Counting the vibrational levels of ⁴⁰Ca⁺–⁴⁰Ar

Let ρ = r/(3.1 Å) > 0 be the scaled separation in ⁴⁰Ca⁺–⁴⁰Ar, and u = 1/ρ. Without rotation, in cm⁻¹,

H = −B d²/dρ² + V, B = 0.0878, V = −430u⁴ − 6006u⁶ + 10885u⁸ − 7068u¹⁰ + 1880u¹².

B belongs to the reduced mass 19.98 daltons. V was fitted to counterpoise-corrected CCSD(T) energies in a diffuse triple-zeta basis from 2.7 to 7.1 Å (rms error 0.4% of the depth), so its coefficients are not the true long-range constants. The rounded numbers define H, whose continuum starts at 0.

Bound the number N of negative eigenvalues, and the scattering length of this model. All claims are about this model, not about experiment.

Bounds on the scattering length, and figures marked "at least" or "at most", are rounded outwards (lower ones down, upper ones up).

The substitution ψ(ρ) = ρφ(u) turns ⟨H⟩/B into ∫(φ′² + qφ²)du, where bound states have φ(0) = 0, and

q = V/(Bu⁴) ≈ −4897 − 68410u² + 124000u⁴ − 80500u⁶ + 21410u⁸.

The long tail is now a finite well, since q ≥ 0 beyond u ≈ 1.14033. Bargmann's bound is the integral of u|q| over that well, about 3184.26 + 28917.38 − 45433.37 + 28771.89 − 7961.3 = 7478.86, so N ≤ 7478.

The curve Au⁶ − Cu⁴ is solvable at zero energy, by u·exp(−√(A/B)u²/2) times Laguerre polynomials, and gains a level each time C/√(AB) passes 3, 7, 11, …. It lies under V for A = 1600 and C = 2399, as 1969 − 7606u² + 10885u⁴ − 7068u⁶ + 1880u⁸ ≥ 0. Then C/√(AB) = 202.41, so N ≤ 50.

By Sturm's oscillation theorem, N is the number of nodes of the solution of φ″ = qφ that decays into the repulsive wall; it need not vanish at u = 0. Enclose q between staircases and integrate from a point beyond which q ≥ 0. The higher staircase, started with φ = 0, raises H and can only lose nodes. The lower one, started with φ′ = 0, can only gain them. On 5 steps of 0.23, with the phase 0.23√(−q) of each step in units of π:

u | q at most | phase | nodes so far | q at least | phase | nodes so far
1.15 to 0.92 | 800 | – | 0 | −11900 | 7.99 | 8
0.92 to 0.69 | −11800 | 7.95 | 8 | −17000 | 9.55 | 18
0.69 to 0.46 | −14500 | 8.82 | 17 | −17100 | 9.57 | 27
0.46 to 0.23 | −8100 | 6.59 | 23 | −14600 | 8.85 | 36
0.23 to 0 | −4800 | 5.07 | 28 | −8200 | 6.63 | 43

These staircases give 28 ≤ N ≤ 43. Once the two counts agree, no level crosses zero between the staircases, and the scattering length −3.1φ′(0)/φ(0) Å lies between theirs. Starting from u = 1.3:

steps | N | scattering length (Å) | time
16 | 34 to 39 | no bound | 50 ms
64 | 36 to 38 | no bound | 200 ms
256 | 37 | [−79, 194] | 10 ms
1024 | 37 | [14, 71] | 60 ms
4096 | 37 | [34, 49] | 200 ms
16384 | 37 | [40.1, 43.6] | 1.0 s
65536 | 37 | [41.39, 42.25] | 4.0 s

So ⁴⁰Ca⁺–⁴⁰Ar has exactly 37 vibrational levels in this model. Bargmann's integral is 202 times that, and the solvable curve has 13 too many. The semiclassical count, the integer part of ∫√(−q)du/π + 1/4 = 37.440, is right. Gribakin and Flambaum's estimate of the length is −216.945 tan 36.9404053π = 41.098 Å, which is too low by at least 0.29 Å. Some other isotopes, with 65536 steps:

pair | B | semiclassical | N | scattering length (Å)
⁴⁰Ca⁺–³⁶Ar | 0.09267 | 36.45 | 36 | [33.76, 34.57]
⁴⁰Ca⁺–³⁸Ar | 0.0901 | 36.96 | 36 | [−1793, −1737]
⁴⁴Ca⁺–³⁶Ar | 0.08868 | 37.26 | 37 | [209.0, 210.7]
⁴²Ca⁺–³⁸Ar | 0.08802 | 37.39 | 37 | [75.31, 76.24]

Gaps and ratios use the printed bounds unless stated. Intermediate decimals and uncertified values are each rounded from full precision.